Three to six bosons with strings and Coulomb repulsion in two dimensions: energy bounds

N bosons move in the two-dimensional continuum at zero total momentum, with H = Σpᵢ²/2m + Σv(rᵢⱼ) and
v(r) = r + 1/r.
Units are ħ = m = 1. Bound the ground-state energy E for N = 3 to 6.

Bounds are rounded outwards (lower ones down, upper ones up), with pair levels rounded down, and ⟨h⟩ and its terms up. Percentages come from the printed numbers, and those after ≤ are rounded up.

Pair bounds. E is at least the number of pairs times the lowest level of h = −a∇² + v. Dropping each pair's overall motion gives a = 1/(N − 1); the Hall–Post identity Σ(pᵢ − pⱼ)² = NΣpᵢ² − (Σpᵢ)² drops nothing and gives a = 2/N. From above, exp(−Σrᵢⱼ²/2Ns) gives each pair ⟨h⟩ = a/2s + √(π/2) √s + √(π/2)/√s. Percentages are gaps to the best upper bound, relative to the last trial state's ⟨T⟩, which is in the table of moments.

N = 3. With a = 0.5, E ≥ 3 × 2.6150 = 7.8450 (36%); with a ≈ 0.6667, E ≥ 3 × 2.6970 = 8.0910 (7.5%, 0.02 s). At s = 1.44, E ≤ 3 × (0.2315 + 2.5485) = 8.3400; a function of Σrᵢⱼ² reaches 8.2569.

N = 4. With a ≈ 0.3333, E ≥ 6 × 2.514 = 15.084 (59%); with a = 0.5, E ≥ 6 × 2.615 = 15.690 (17%, 0.01 s). At s = 1.34, E ≤ 6 × (0.1866 + 2.5336) = 16.3212; a function of Σrᵢⱼ² reaches 16.1981.

N = 5. With a = 0.25, E ≥ 10 × 2.453 = 24.530 (78%); with a = 0.4, E ≥ 10 × 2.557 = 25.570 (29%, 0.01 s). At s = 1.28, E ≤ 10 × (0.1563 + 2.5258) = 26.8210; a function of Σrᵢⱼ² reaches 26.6492.

N = 6. With a = 0.2, E ≥ 15 × 2.409 = 36.135 (98%); with a ≈ 0.3333, E ≥ 15 × 2.514 = 37.710 (41%, <0.01 s). At s = 1.24, E ≤ 15 × (0.1345 + 2.5212) = 39.8355; a function of Σrᵢⱼ² reaches 39.6075.

Upper bounds from sums of K Gaussians exp(−Σcᵢⱼrᵢⱼ²), symmetrized as needed:
system | K | E ≤ | gap to the best lower bound | time
N = 3 | 1 | 8.3397 | 29% | 0.02 s
N = 3 | 4 | 8.1598 | 8.0% | 0.2 s
N = 3 | 12 | 8.1561 | 7.5% | 0.3 s
N = 3 | 32 | 8.1561 | 7.5% | 1.8 s
N = 4 | 1 | 16.321 | 44% | 0.02 s
N = 4 | 4 | 15.962 | 19% | 0.4 s
N = 4 | 10 | 15.940 | 17% | 1.2 s
N = 4 | 24 | 15.940 | 17% | 6.3 s
N = 5 | 1 | 26.820 | 60% | 0.02 s
N = 5 | 2 | 26.284 | 34% | 0.3 s
N = 5 | 6 | 26.185 | 29% | 2.9 s
N = 5 | 14 | 26.172 | 29% | 20 s
N = 6 | 1 | 39.834 | 76% | 0.09 s
N = 6 | 2 | 39.045 | 48% | 4.8 s
N = 6 | 4 | 38.890 | 42% | 20 s
N = 6 | 7 | 38.861 | 41% | 66 s
Temple's inequality is not used, as it needs ⟨H²⟩, which for this potential and these states diverges.

Uncertified moments, in h's lowest level / in the last trial state:
N | ⟨T⟩ | rms r | R: probability of r < R
3 | 0.9093 / 0.8629 | 1.642 / 1.657 | 0.68: 0.099 / 0.112; 1.4: 0.477 / 0.480; 2.7: 0.951 / 0.943
4 | 1.608 / 1.449 | 1.569 / 1.598 | 0.68: 0.099 / 0.123; 1.4: 0.508 / 0.508; 2.5: 0.944 / 0.927
5 | 2.445 / 2.100 | 1.518 / 1.559 | 0.68: 0.099 / 0.131; 1.3: 0.464 / 0.469; 2.4: 0.944 / 0.920
6 | 3.409 / 2.787 | 1.480 / 1.532 | 0.68: 0.098 / 0.138; 1.3: 0.481 / 0.483; 2.4: 0.956 / 0.927
Dividing ⟨h⟩'s excess by h's even-parity gap bounds the chance that a pair is outside that level: (2.71870 − 2.6970)/1.1206 ≤ 2.0% for N = 3, (2.6567 − 2.615)/0.941 ≤ 4.5% for N = 4, (2.6172 − 2.557)/0.819 ≤ 7.4% for N = 5 and (2.5908 − 2.514)/0.727 ≤ 11% for N = 6.

Results. For N = 3, 8.0910 ≤ E ≤ 8.1561. For N = 4, 15.690 ≤ E ≤ 15.940. For N = 5, 25.570 ≤ E ≤ 26.172. For N = 6, 37.710 ≤ E ≤ 38.861.